Counting the bound states of a charge screened by a Gaussian cloud

In the continuum in three dimensions, H = −½∇² + V(r) in atomic units, with V(r) = −erfc(0.005r)/r. For E = 0, −0.004 and −0.015, limit the number N(ℓ) of levels below E with angular momentum ℓ, and the total Σ(2ℓ + 1)N(ℓ).

Limits and their constants are rounded outwards to the digits shown (lower ones down, upper ones up), before being turned into whole counts. The tables' limits and the percentages come from the printed numbers.

In t = ln r, N(ℓ) counts the levels of −d²/dt² − q below −λ², where λ = ℓ + ½ and q = r²(E − V)/0.5. At E = 0, q = 2r erfc(0.005r), which peaks at r ≈ 110. As q ≤ 96.16 ≤ 10.5², only ℓ ≤ 9 can count (Hardy). Each nodal interval needs its own share of ∫q₊^p dt, where q₊ = max(q, 0) (Bargmann for p = 1, otherwise Glaser–Martin–Grosse–Thirring):
∫q₊ dt ≈ 225.68, times 1/2, gives N ≤ 112.9/λ
∫q₊² dt ≈ 14535, times 3/16, gives N ≤ 2726/λ³
∫q₊⁴ dt ≈ 9.2263×10⁷, times 945/8192, gives N ≤ 10650000/λ⁷
∫√q₊ dt ≈ 35.713, times 2/π, gives N ≤ 22.74, as V is monotonic (Calogero–Cohn)
Solvable wells in t, with y ∝ r^b, give both limits. Morse's c + A(2y − y²) has ⌈(√A − √(λ² − c))/|b| − ½⌉ levels. Pöschl and Teller's c + Ay/(1 + y)² has ⌈(√(A + b²/4) − 2√(λ² − c))/b − ½⌉ levels. A negative count means none. Interval arithmetic proves:
(a) Aimed at ℓ = 6, y = (r/110)^(2/3) allows q ≥ −37.32 + 130(2y − y²), so N ≥ ⌈16.602 − 3√(λ² + 37.32)/2⌉.
(b) Aimed at ℓ = 0, y = r/110 allows q ≥ −0.14 + 96(2y − y²), so N ≥ ⌈9.297 − √(λ² + 0.14)⌉.
(c) Aimed at ℓ = 6, y = (r/94)² allows q ≤ 23.87 + 312y/(1 + y)², so N ≤ ⌈8.346 − √(λ² − 23.87)⌉ for λ² > 23.87.
(d) Aimed at ℓ = 0, y = (r/68)^(5/4) allows q ≤ 0.11 + 440y/(1 + y)², so N ≤ ⌈16.289 − 8√(λ² − 0.11)/5⌉.
The table has the three integral limits that depend on λ, which are to be rounded down, and the lettered ones, which are to be rounded up. Then come the range that all the limits prove, Calogero and Cohn's included, and the true N from a validated node count.
ℓ | p=1 | p=2 | p=4 | (a) | (b) | (c) | (d) | proved | N
0 | 225.8 | 21900 | 1370000000 | 7.40 | 8.67 | none | 15.70 | 9–16 | 11
1 | 75.3 | 808 | 624000 | 7.16 | 7.75 | none | 13.95 | 8–14 | 10
2 | 45.2 | 175 | 17500 | 6.70 | 6.76 | none | 12.33 | 7–13 | 9
3 | 32.3 | 63.6 | 1660 | 6.04 | 5.77 | none | 10.72 | 7–11 | 7
4 | 25.1 | 29.92 | 286 | 5.22 | 4.78 | none | 9.11 | 6–10 | 6
5 | 20.6 | 16.4 | 69.96 | 4.27 | 3.78 | 5.83 | 7.51 | 5–6 | 5
6 | 17.4 | 9.93 | 21.8 | 3.22 | 2.78 | 4.06 | 5.91 | 4–5 | 4
7 | 15.1 | 6.47 | 7.98 | 2.09 | 1.78 | 2.66 | 4.31 | 3 | 3
8 | 13.3 | 4.44 | 3.33 | 0.90 | 0.78 | 1.40 | 2.70 | 1–2 | 2
9 | 11.9 | 3.18 | 1.53 | −0.35 | −0.22 | 0.20 | 1.10 | 0–1 | 0
The total, 375, is bracketed by 9 + 24 + 35 + 49 + 54 + 55 + 52 + 45 + 17 = 340 and 16 + 42 + 65 + 77 + 90 + 66 + 65 + 45 + 34 + 19 = 519. For ℓ ≤ 9, Bargmann alone allows 2220, and all the integrals 1003. Numerically, as λ rises from ½, N drops at λ ≈ 0.851, 1.725, 2.590, 3.449, 4.304, 5.155, 6.003, 6.850, 7.696, 8.542 and 9.388. These have Σλ ≈ 56.553 and Σλ³ ≈ 2725.1, which are 50% and 99.97% of their Lieb–Thirring limits, 112.9 and 2726.

At E = −0.004, q = 2r erfc(0.005r) − 0.008r², which peaks at r ≈ 53 and vanishes at 110. As q ≤ 52.56 ≤ 7.5², only ℓ ≤ 6 can count. The integrals are about 106.58, 3744.7, 7106500 and 23.013, so N ≤ 53.29/λ, 702.2/λ³, 819800/λ⁷ and 14.66.
(a) Aimed at ℓ = 0, y = r/53 allows q ≥ 52(2y − y²), so N ≥ ⌈6.711 − λ⌉.
(b) Aimed at ℓ = 4, y = (r/44)^(5/2) allows q ≤ 15.03 + 180y/(1 + y)², so N ≤ ⌈4.890 − 4√(λ² − 15.03)/5⌉ for λ² > 15.03.
(c) Aimed at ℓ = 0, y = (r/49)^(3/4) allows q ≤ 54(2y − y²), so N ≤ ⌈9.298 − 4λ/3⌉.
ℓ | p=1 | p=2 | p=4 | (a) | (b) | (c) | proved | N
0 | 106.6 | 5620 | 105000000 | 6.21 | none | 8.64 | 7–9 | 7
1 | 35.6 | 209 | 48000 | 5.21 | none | 7.30 | 6–8 | 6
2 | 21.4 | 44.95 | 1350 | 4.21 | none | 5.97 | 5–6 | 5
3 | 15.3 | 16.4 | 128 | 3.21 | none | 4.64 | 4–5 | 4
4 | 11.9 | 7.71 | 21.94 | 2.21 | 3.07 | 3.30 | 3–4 | 3
5 | 9.69 | 4.23 | 5.39 | 1.21 | 1.77 | 1.97 | 2 | 2
6 | 8.20 | 2.56 | 1.68 | 0.21 | 0.72 | 0.64 | 1 | 1
The total, 140, is bracketed by 7 + 18 + 25 + 28 + 27 + 22 + 13 = 140 and 9 + 24 + 30 + 35 + 36 + 22 + 13 = 169.

At E = −0.015, q = 2r erfc(0.005r) − 0.03r², which peaks at r ≈ 24 and vanishes at 48.7. As q ≤ 24.26 ≤ 5.5², only ℓ ≤ 4 can count. The integrals are about 48.575, 785.66, 317000 and 15.488, so N ≤ 24.29/λ, 147.4/λ³, 36570/λ⁷ and 9.86.
(a) Aimed at ℓ = 0, y = r/24 allows q ≥ 24(2y − y²), so N ≥ ⌈4.398 − λ⌉.
(b) Aimed at ℓ = 3, y = r/26 allows q ≤ 4.57 + 20(2y − y²), so N ≤ ⌈3.973 − √(λ² − 4.57)⌉ for λ² > 4.57.
(c) Aimed at ℓ = 0, y = r/33 allows q ≤ 0.08 + 32(2y − y²), so N ≤ ⌈5.157 − √(λ² − 0.08)⌉.
ℓ | p=1 | p=2 | p=4 | (a) | (b) | (c) | proved | N
0 | 48.6 | 1180 | 4690000 | 3.89 | none | 4.75 | 4–5 | 4
1 | 16.2 | 43.7 | 2150 | 2.89 | none | 3.69 | 3–4 | 3
2 | 9.72 | 9.44 | 59.92 | 1.89 | 2.68 | 2.68 | 2–3 | 2
3 | 6.94 | 3.44 | 5.69 | 0.89 | 1.21 | 1.67 | 1–2 | 1
4 | 5.40 | 1.62 | 0.98 | −0.11 | 0.02 | 0.67 | 0 | 0
The total, 30, is bracketed by 4 + 9 + 10 + 7 = 30 and 5 + 12 + 15 + 14 = 46.